Envelope bounds from Coulomb and oscillator tangents

(a) A particle in three dimensions has H = −∇² + V with V = 8r² + 2 ln(r² + 1) (ħ²/2m = 1). E(n, ℓ) is the level with n radial nodes and angular momentum ℓ. Enclose E(0, 1), E(0, 8) and E(1, 0).
(b) As in (a), with V = 8r² + 4 ln(r² + 1).
(c) As in (a), with V = 8r² + 8 ln(r² + 1).

Bounds are rounded outwards (lower ones down, upper ones up). Percentage gaps come from the rounded numbers as printed.

(a) Here V′ = 16r + 4r/(r² + 1), and
  (r²V′)′ = 48r² + 4r²(r² + 3)/(r² + 1)² ≥ 0
  (V′/r)′ = −8r/(r² + 1)² ≤ 0
So V is convex in −1/r and concave in r². It lies above each tangent A − Z/r, with levels A − Z²/(2n + 2ℓ + 2)², and below each tangent B + ω²r², with levels B + ω(4n + 2ℓ + 3).

E(0, 1). The best Coulomb contact solves r³V′ = 8, near r = 0.812. At r = 4/5, Z = r²V′ = 48384/5125 and A = V + rV′ = 17344/1025 + 2 ln(41/25), so E ≥ 17344/1025 + 2 ln(41/25) − (12096/5125)² > 12.3. For the oscillator r³V′ = 25/2 near 0.911. At r = 7/8, ω² = V′/(2r) = 1032/113 and B = V − rV′/2 = 2 ln(113/64) − 98/113, so E ≤ 2 ln(113/64) − 98/113 + 5√(1032/113) < 15.4.

E(0, 8). The best Coulomb contact solves r³V′ = 162, near r = 1.76. At r = 7/4, Z = r²V′ = 23667/260 and A = V + rV′ = 9947/130 + 2 ln(65/16), so E ≥ 9947/130 + 2 ln(65/16) − (7889/1560)² > 53.7. For the oscillator r³V′ = 361/2 near 1.81. At r = 7/4, ω² = V′/(2r) = 552/65 and B = V − rV′/2 = 2 ln(65/16) − 98/65, so E ≤ 2 ln(65/16) − 98/65 + 19√(552/65) < 56.7.

E(1, 0). The best Coulomb contact solves r³V′ = 8, near r = 0.812. At r = 3/4, Z = r²V′ = 783/100 and A = V + rV′ = 747/50 + 2 ln(25/16), so E ≥ 747/50 + 2 ln(25/16) − (783/400)² > 12.0. For the oscillator r³V′ = 49/2 near 1.08. At r = 1, ω² = V′/(2r) = 9 and B = V − rV′/2 = 2 ln 2 − 1, so E ≤ 2 ln 2 − 1 + 7√9 = 20 + 2 ln 2 < 21.4.

The bounds, and their gap as a share of the state's kinetic energy, are
level | lower | upper | numerical (uncertified) | kinetic energy (uncertified) | gap
E(0, 1) | 12.3 | 15.4 | 15.30 | 7.50 | 41%
E(0, 8) | 53.7 | 56.7 | 56.60 | 27.6 | 11%
E(1, 0) | 12.0 | 21.4 | 21.21 | 10.4 | 90%

(b) Here V′ = 16r + 8r/(r² + 1), and
  (r²V′)′ = 48r² + 8r²(r² + 3)/(r² + 1)² ≥ 0
  (V′/r)′ = −16r/(r² + 1)² ≤ 0
So V is convex in −1/r and concave in r².

E(0, 1). The best Coulomb contact solves r³V′ = 8, near r = 0.786. At r = 3/4, Z = r²V′ = 891/100 and A = V + rV′ = 819/50 + 4 ln(25/16), so E ≥ 819/50 + 4 ln(25/16) − (891/400)² > 13.2. For the oscillator r³V′ = 25/2 near 0.884. At r = 5/6, ω² = V′/(2r) = 632/61 and B = V − rV′/2 = 4 ln(61/36) − 100/61, so E ≤ 4 ln(61/36) − 100/61 + 5√(632/61) < 16.6.

E(0, 8). The best Coulomb contact solves r³V′ = 162, near r = 1.73. At r = 7/4, Z = r²V′ = 25039/260 and A = V + rV′ = 10339/130 + 4 ln(65/16), so E ≥ 10339/130 + 4 ln(65/16) − (25039/4680)² > 56.5. For the oscillator r³V′ = 361/2 near 1.78. At r = 7/4, ω² = V′/(2r) = 584/65 and B = V − rV′/2 = 4 ln(65/16) − 196/65, so E ≤ 4 ln(65/16) − 196/65 + 19√(584/65) < 59.6.

E(1, 0). The best Coulomb contact solves r³V′ = 8, near r = 0.786. At r = 3/4, Z = r²V′ = 891/100 and A = V + rV′ = 819/50 + 4 ln(25/16), so E ≥ 819/50 + 4 ln(25/16) − (891/400)² > 13.2. For the oscillator r³V′ = 49/2 near 1.05. At r = 1, ω² = V′/(2r) = 10 and B = V − rV′/2 = 4 ln 2 − 2, so E ≤ 4 ln 2 − 2 + 7√10 < 23.0.

The bounds, and their gap as a share of the state's kinetic energy, are
level | lower | upper | numerical (uncertified) | kinetic energy (uncertified) | gap
E(0, 1) | 13.2 | 16.6 | 16.42 | 7.92 | 43%
E(0, 8) | 56.5 | 59.6 | 59.42 | 28.4 | 11%
E(1, 0) | 13.2 | 23.0 | 22.59 | 10.8 | 91%

(c) Here V′ = 16r + 16r/(r² + 1), and
  (r²V′)′ = 48r² + 16r²(r² + 3)/(r² + 1)² ≥ 0
  (V′/r)′ = −32r/(r² + 1)² ≤ 0
So V is convex in −1/r and concave in r².

E(0, 1). The best Coulomb contact solves r³V′ = 8, near r = 0.743. At r = 3/4, Z = r²V′ = 1107/100 and A = V + rV′ = 963/50 + 8 ln(25/16), so E ≥ 963/50 + 8 ln(25/16) − (1107/400)² > 15.1. For the oscillator r³V′ = 25/2 near 0.838. At r = 4/5, ω² = V′/(2r) = 528/41 and B = V − rV′/2 = 8 ln(41/25) − 128/41, so E ≤ 8 ln(41/25) − 128/41 + 5√(528/41) < 18.8.

E(0, 8). The best Coulomb contact solves r³V′ = 162, near r = 1.68. At r = 5/3, Z = r²V′ = 43000/459 and A = V + rV′ = 4000/51 + 8 ln(34/9), so E ≥ 4000/51 + 8 ln(34/9) − (21500/4131)² > 61.9. For the oscillator r³V′ = 361/2 near 1.73. At r = 5/3, ω² = V′/(2r) = 172/17 and B = V − rV′/2 = 8 ln(34/9) − 100/17, so E ≤ 8 ln(34/9) − 100/17 + 19√(172/17) < 65.2.

E(1, 0). The best Coulomb contact solves r³V′ = 8, near r = 0.743. At r = 3/4, Z = r²V′ = 1107/100 and A = V + rV′ = 963/50 + 8 ln(25/16), so E ≥ 963/50 + 8 ln(25/16) − (1107/400)² > 15.1. For the oscillator r³V′ = 49/2 near 1.01. At r = 1, ω² = V′/(2r) = 12 and B = V − rV′/2 = 8 ln 2 − 4, so E ≤ 8 ln 2 − 4 + 7√12 < 25.8.

The bounds, and their gap as a share of the state's kinetic energy, are
level | lower | upper | numerical (uncertified) | kinetic energy (uncertified) | gap
E(0, 1) | 15.1 | 18.8 | 18.52 | 8.75 | 42%
E(0, 8) | 61.9 | 65.2 | 64.94 | 30.0 | 11%
E(1, 0) | 15.1 | 25.8 | 25.23 | 11.8 | 91%